Density-matrix bounds for phosphirane (C₂H₅P) as its C–P bonds stretch, (6e, 6o)

The model geometry is Cs, with these bond lengths in Å: C1–C2 1.49; each C–P 1.86; C1–H1, C2–H4 1.09; C1–H2, C2–H3 1.09; P–H5 1.43. Angles: H1–C1–C2 118°, H2–C1–C2 118°, H5–P–C1 95°. Dihedrals: P–C1–C2–H3 −107°, H1–C1–C2–P −110°, H5–P–C1–C2 about −92°. From there C1–P and C2–P are set to r = 1.7, 1.86, 2, 2.2, 2.4, 2.6 and 2.9 Å, with the other exactly given coordinates fixed. At each point H is the Coulomb Hamiltonian of 6 electrons in the 6 natural orbitals of a ¹A′ CASSCF/cc-pVDZ solution, with 13 inner orbitals (9 a′, 4 a″) kept full. This finite model is defined by its integrals in double precision, and its lower bounds say nothing about the continuum.

Orbitals at 1.86 Å (Cs labels; main atomic weights):
1 (a′): σ(C1–C2); C 2p 68%, C 2s 19%
2 (a′): σ(C–P); C 2p 68%, P 3p 30%
3 (a″): σ(C–P); P 3p 54%, C 2p 38%
4 (a″): σ*(C–P); C 2p 52%, P 3p 43%
5 (a′): σ*(C–P); P 3p 47%, C 2p 26%
6 (a″): σ*(C1–C2); C 2p 64%, C 2s 34%

E(r) is H's lowest singlet eigenvalue, in millihartree (mEh) from −419.350 hartree. The correlation energy will mean its depth below the restricted Hartree–Fock solution of H that is reached from Φ, the closed-shell determinant of these orbitals with most weight in that state. How do the lower bounds hold up along this path, and do MP2 or coupled cluster fall below them?

Energy bounds are rounded outwards (lower ones down, upper ones up), and MP2, CCSD and CCSD(T) energies towards E. The bounds' gaps, and the percentages that follow, come from the printed numbers.

⟨H⟩ is linear in the one- and two-electron density matrices (the moments), so its minimum under conditions that every state obeys is a lower bound, here certified in interval arithmetic. The minimizing moments are called the optimum. With annihilators a, occupations n = a†a and their total N, ⟨B†B⟩ ≥ 0 for any linear combination B of monomials aa (D), a†a† (Q) or a†a (G). For aaa (T1) or a†aa (T2), the three-electron terms cancel in ⟨B†B + BB†⟩ ≥ 0. The moments are spin-invariant, and obey the sum rules ⟨X(N − 6)⟩ = ⟨XS_z⟩ = 0 for X = 1 or a†a.

Full CI gives the trial state Ψ (¹A′), which is numerically exact, so the gaps below are the lower bounds' own slack.
r | natural occupations | weight of Φ | correlation energy | E ≤
1.7 Å | 1.98 1.98 1.97 0.03 0.02 0.02 | 0.97 | 53.9 | −32.532
1.86 Å | 1.98 1.97 1.96 0.05 0.02 0.02 | 0.96 | 61.6 | −61.771
2 Å | 1.98 1.96 1.95 0.06 0.03 0.02 | 0.94 | 68.9 | −60.208
2.2 Å | 1.98 1.93 1.93 0.09 0.05 0.02 | 0.92 | 78.9 | −39.424
2.4 Å | 1.98 1.90 1.90 0.12 0.08 0.02 | 0.89 | 86.1 | −11.975
2.6 Å | 1.98 1.88 1.86 0.15 0.11 0.02 | 0.87 | 88.0 | 14.263
2.9 Å | 1.98 1.82 1.82 0.18 0.17 0.02 | 0.82 | 82.6 | 43.545

Lower bounds, with each gap as a share of the correlation energy:
r | DQ | DQG | DQG+T1 | DQG+T1+T2
1.7 Å | −180.6 (275%) | −36.25 (6.9%) | −33.324 (1.5%) | −32.651 (0.22%)
1.86 Å | −235.4 (282%) | −66.40 (7.5%) | −62.864 (1.8%) | −61.958 (0.30%)
2 Å | −253.9 (281%) | −65.73 (8.0%) | −61.672 (2.1%) | −60.475 (0.39%)
2.2 Å | −264 (285%) | −46.30 (8.7%) | −41.55 (2.7%) | −39.831 (0.52%)
2.4 Å | −274 (304%) | −20.74 (10%) | −14.81 (3.3%) | −12.520 (0.63%)
2.6 Å | −318 (378%) | 3.10 (13%) | 10.83 (3.9%) | 13.605 (0.75%)
2.9 Å | −380 (513%) | 30.46 (16%) | 40.07 (4.2%) | 42.778 (0.93%)
mean seconds | 0.02 | 0.04 | 0.08 | 0.4

Next is the DQG optimum, uncertified. An eigenvalue is the least value of a condition's mean square over B with coefficients of norm 1 (– if above −10⁻⁵).
r | DQG gap | largest difference from Ψ's occupations | T1 eigenvalue | T2 eigenvalue | gap closed by T1
1.7 Å | 3.718 | 0.0028 | −0.0030 | −0.0048 | 79%
1.86 Å | 4.629 | 0.0048 | −0.0041 | −0.0065 | 76%
2 Å | 5.522 | 0.0075 | −0.0058 | −0.0081 | 73%
2.2 Å | 6.876 | 0.013 | −0.0086 | −0.012 | 69%
2.4 Å | 8.765 | 0.023 | −0.013 | −0.023 | 68%
2.6 Å | 11.163 | 0.033 | −0.022 | −0.037 | 69%
2.9 Å | 13.085 | 0.043 | −0.028 | −0.043 | 73%

At 1.86 Å, Ψ has the leading weights |222000⟩ 0.956, |211110⟩ 0.011, |220200⟩ 0.0093 (digits are occupations of that point's natural orbitals, in order). The DQG optimum violates T2, for example on orbitals 1 [σ(C1–C2)], 4 [σ*(C–P)] and 6 [σ*(C1–C2)]. Take B₁ = a†₆↓a₆↑a₁↑ and B₂ = a†₄↓a₆↑a₁↑ (braces are anticommutators).
rounded mean of | Ψ | DQG
{B₁†, B₁} = n₁↑n₆↑(1−n₆↓) + (1−n₁↑)(1−n₆↑)n₆↓ = n₆↓ + n₁↑n₆↑ − n₁↑n₆↓ − n₆↑n₆↓ | 0.0015 | 0.0010
{B₂†, B₂} = n₁↑(1−n₄↓)n₆↑ + (1−n₁↑)n₄↓(1−n₆↑) | 0.0020 | −0.0001
{B₁†, B₂} = −[n₁↑n₆↑ − (1−n₁↑)(1−n₆↑)]a†₄↓a₆↓ = (1 − n₁↑ − n₆↑)a†₄↓a₆↓ | 0.0010 | 0.0019
The last column's −0.0001 for B₂ is already impossible, and the cross term makes it worse. For B = B₁ − B₂, ⟨B†B + BB†⟩ = 0.0010 − 0.0001 − 2×0.0019 = −0.0029, against 0.0015 in Ψ. Alone, this 2×2 block gives E ≥ −66.29, closing 2.4% of the gap.

That optimum also violates T1, for example on orbitals 1 [σ(C1–C2)], 5 [σ*(C–P)] and 6 [σ*(C1–C2)]. For B = a₆↑a₅↓a₁↑, {B†, B} = n₁↑n₅↓n₆↑ + (1−n₁↑)(1−n₅↓)(1−n₆↑) = 1 − n₁↑ − n₅↓ − n₆↑ + n₁↑n₅↓ + n₁↑n₆↑ + n₅↓n₆↑ has the mean 0.0012 in Ψ, but −0.0008 in that optimum. Alone, this inequality gives E ≥ −66.38, closing 0.4% of the gap.

At 2.9 Å, where the DQG gap is largest in mEh, Ψ has the leading weights |222000⟩ 0.822, |211110⟩ 0.079, |202200⟩ 0.036. The DQG optimum violates T1, for example on orbitals 2 [P 3p], 3 [σ(C–P)] and 4 [σ*(C–P)]. Take B₁ = a₄↑a₃↓a₃↑ and B₂ = a₄↑a₂↓a₂↑.
rounded mean of | Ψ | DQG
{B₁†, B₁} = n₃↑n₃↓n₄↑ + (1−n₃↑)(1−n₃↓)(1−n₄↑) = 1 − n₃↑ − n₃↓ − n₄↑ + n₃↑n₃↓ + n₃↑n₄↑ + n₃↓n₄↑ | 0.068 | 0.045
{B₂†, B₂} = n₂↑n₂↓n₄↑ + (1−n₂↑)(1−n₂↓)(1−n₄↑) | 0.009 | 0.016
{B₁†, B₂} = [n₄↑ + (1−n₄↑)]a†₃↑a†₃↓a₂↓a₂↑ = a†₃↑a†₃↓a₂↓a₂↑ | 0.023 | 0.041
In the last column the cross term's size exceeds the Cauchy–Schwarz limit √(0.045×0.016) = 0.027. For B = B₁ − B₂, ⟨B†B + BB†⟩ = 0.045 + 0.016 − 2×0.041 = −0.021, against 0.031 in Ψ. Alone, this 2×2 block gives E ≥ 30.88, closing 3.2% of the gap.

That optimum also violates T2, for example on orbitals 2 [P 3p], 4 [σ*(C–P)] and 5 [mixed]. Take B₁ = a†₄↓a₅↑a₂↑ and B₂ = a†₅↓a₄↑a₂↑.
rounded mean of | Ψ | DQG
{B₁†, B₁} = n₂↑(1−n₄↓)n₅↑ + (1−n₂↑)n₄↓(1−n₅↑) = n₄↓ − n₂↑n₄↓ + n₂↑n₅↑ − n₄↓n₅↑ | 0.072 | 0.035
{B₂†, B₂} = n₂↑n₄↑(1−n₅↓) + (1−n₂↑)(1−n₄↑)n₅↓ | 0.009 | 0.014
{B₁†, B₂} = −[n₂↑ + (1−n₂↑)]a†₅↑a†₅↓a₄↓a₄↑ = −a†₅↑a†₅↓a₄↓a₄↑ | −0.023 | −0.037
In the last column the cross term's size exceeds the Cauchy–Schwarz limit √(0.035×0.014) = 0.022. For B = B₁ + B₂, ⟨B†B + BB†⟩ = 0.035 + 0.014 − 2×0.037 = −0.025, against 0.035 in Ψ. Alone, this 2×2 block gives E ≥ 30.87, closing 3.1% of the gap.

MP2, CCSD (iterated from the CISD amplitudes) and CCSD(T) are floating-point values for the same H, on the restricted Hartree–Fock solution that Φ relaxes to. A ? means that the printed bounds do not decide. Unmarked values lie above E.
r | HOMO–LUMO gap (hartree) | MP2 | CCSD | CCSD(T)
1.7 Å | 0.85 | −18.6 | −32.361 | −32.464
1.86 Å | 0.71 | −45.0 | −61.51 | −61.654
2 Å | 0.61 | −41.0 | −59.76 | −60.00
2.2 Å | 0.50 | −16.7 | −38.41 | −38.92
2.4 Å | 0.44 | 14.7 | −10.00 | −11.01
2.6 Å | 0.39 | 45.3 | 16.8 | 15.57
2.9 Å | 0.34 | 74.3 | 43.84 | 43.30 ?
None of the values shown falls below a lower bound.

One point's lower bound and another's upper bound enclose E(2.9 Å) − E(1.86 Å), which the trial energies put at 105.316.
conditions | at least | at most | width over that
DQG | 30.46 − (−61.771) = 92.231 | 43.545 − (−66.40) = 109.945 | 17%
DQG+T1 | 40.07 − (−61.771) = 101.841 | 43.545 − (−62.864) = 106.409 | 4.3%
DQG+T1+T2 | 42.778 − (−61.771) = 104.549 | 43.545 − (−61.958) = 105.503 | 0.91%
DQG+T1 proves that 1.86 Å is the lowest of these points in this orbital space, whereas DQG cannot rule out 2 Å.